Two-sided bounds on the detachment energies of CN⁻

CN⁻ has a bond of 1.17 Å, with z pointing from C to N. Ĥ is the Coulomb Hamiltonian of 10 electrons (4 more are frozen) in 8 orbitals: 3σ² 4σ² 1π⁴ 5σ² of Hartree–Fock (RHF) in aug-cc-pVDZ, and the 3 virtual combinations closest to the STO-3G space. Its rounded integrals define a finite-basis problem, not the continuum one. Energies are in eV, with totals counted from E(RHF) = −92.324 Eh. The Fock levels are 3σ −25.38 (59% on N), 4σ −9.29 (75% on N), 1π −5.30 (60% on N), 5σ −5.22 (78% on C), 2π 16.53 (60% on C) and 6σ 37.65 (56% on C). Percentages are uncertified weights of orbitals on atoms and, below, of vectors in excitations i → a of the RHF determinant (only the largest are listed).

ψ is the lowest of 328 ¹A₁ states (in C₂v). Bound the vertical detachment energies I₁ ≤ I₂ ≤ …, counted within each symmetry, to ²A₁ and ²B₂ states of CN in the same orbitals, with trial spaces of up to n + 1 holes and n particles (1h, 2h1p, …) and sharp floors under higher levels. Bounds are rounded outwards. Widths are taken from the printed bounds; other table entries, intermediate steps and diagnostics use unrounded values.

As exceptions, the intervals for I + ε and comparisons between bounds come from the printed numbers. In the tables, the Ritz value θ₁ is an upper bound, and so is rounded up.

A converged Temple bound fixes ψ's energy at −3.0001. Counted from there, Ritz values θ_j are upper bounds on I_j. Let W be the Gram matrix of their residuals, with W₁₁ = σ₁². Let β_m be level m + 1, rounded down after an untimed diagonalization and proved by a Cholesky factorization, so that I_(m+1) ≥ β_m. If θ_m < β_m, the eigenvalues of the m×m matrix θ_j δ_jk − W_jk/√((β_m − θ_j)(β_m − θ_k)) are lower bounds on I₁ to I_m (Lehmann; Temple for m = 1).

²A₁ has 616 states, beginning with 88% 5σ hole, 84% 4σ hole, 87% 1π 5σ → 2π and 94% 1π 5σ → 2π, and β₁ = 7.57, β₂ = 13.38 and β₃ = 14.17. The bare 5σ hole has θ = 5.220 + 3.000, and 23% of its variance is from 2h1p terms; its largest part is 34% 1π² 5σ → 2π². At 3h2p, θ₁ = 4.494, θ₂ = 8.127, W₁₁ = 24.89, W₂₂ = 39.78 and |W₁₂| = 2.865. Temple gives I₁ ≥ 4.494 − 24.89/(7.57 − 4.494) ≈ −3.60. For m = 2 the diagonal is 4.494 − 24.89/8.886 = 1.69 and 8.127 − 39.78/5.253 = 0.55, and the coupling 2.865/√(8.886×5.253) = 0.419, so I₁ ≥ 0.41 and I₂ ≥ 1.83.
space | size | ms | θ₁ | σ₁ | I₁ ≥ (m = 1) | I₁ ≥ (m = 2) | I₁ ≥ (m = 3) | I₂ without β₁
1h | 3 | 1 | 8.22 | 13.7 | – | −196 | – | [−27.94, 12.30]
2h1p | 26 | 0.6 | 6.77 | 11.3 | −153 | −22.31 | – | [−10.88, 9.77]
3h2p | 129 | 1 | 4.50 | 4.99 | −3.60 | 0.41 | – | [1.83, 8.13]
4h3p | 334 | 5 | 4.30 | 3.41 | 0.75 | 2.94 | 3.04 | [6.57, 7.66]
5h4p | 528 | 16 | 4.161 | 0.890 | 3.928 | 4.073 | 4.079 | [7.32, 7.60]
6h5p | 602 | 20 | 4.156 | 0.442 | 4.097 | 4.133 | 4.135 | [7.568, 7.581]
At 5h4p, m = 3 is 2.8 times as tight as Temple.

²B₂ has 588 states, beginning with 93% 1π hole, 68% 5σ² → 2π, 93% 1π² → 2π and 95% 1π² → 2π, and β₁ = 13.39, β₂ = 14.66 and β₃ = 15.82. The bare 1π hole has θ = 5.297 + 3.000, and 10% of its variance is from 2h1p terms; its largest part is 24% 1π³ → 2π². At 3h2p, Temple gives I₁ ≥ 5.862 − 3.668²/(13.39 − 5.862) ≈ 4.07.
space | size | ms | θ₁ | σ₁ | I₁ ≥ (m = 1) | I₁ ≥ (m = 2) | I₁ ≥ (m = 3)
1h | 1 | 0.5 | 8.30 | 11.4 | −17.02 | – | –
2h1p | 20 | 0.7 | 7.84 | 10.4 | −11.70 | – | –
3h2p | 117 | 1 | 5.87 | 3.67 | 4.07 | – | −84.26
4h3p | 320 | 4 | 5.76 | 2.28 | 5.07 | 4.47 | 5.22
5h4p | 506 | 11 | 5.696 | 0.598 | 5.649 | 5.656 | 5.660
6h5p | 578 | 14 | 5.6932 | 0.142 | 5.6904 | 5.6908 | 5.6911
At 6h5p, m = 3 is 1.3 times as tight as Temple. At 3h2p, m = 3 is 50 times looser than Temple.

The best bounds, including those from β, compare with Koopmans' theorem (ε is the Fock level, as rounded) as follows, for the distinct tabulated levels enclosed to within 2 eV:
state | largest part | I | width/I | Koopmans' −ε | I + ε
1 ²A₁ | 88% 5σ hole | [4.135, 4.156] | 0.51% | 5.22 | [−1.085, −1.064]
1 ²B₂ | 93% 1π hole | [5.6911, 5.6932] | 0.037% | 5.30 | [0.3911, 0.3932]
2 ²A₁ | 84% 4σ hole | [7.57, 7.581] | 0.15% | 9.29 | [−1.720, −1.709]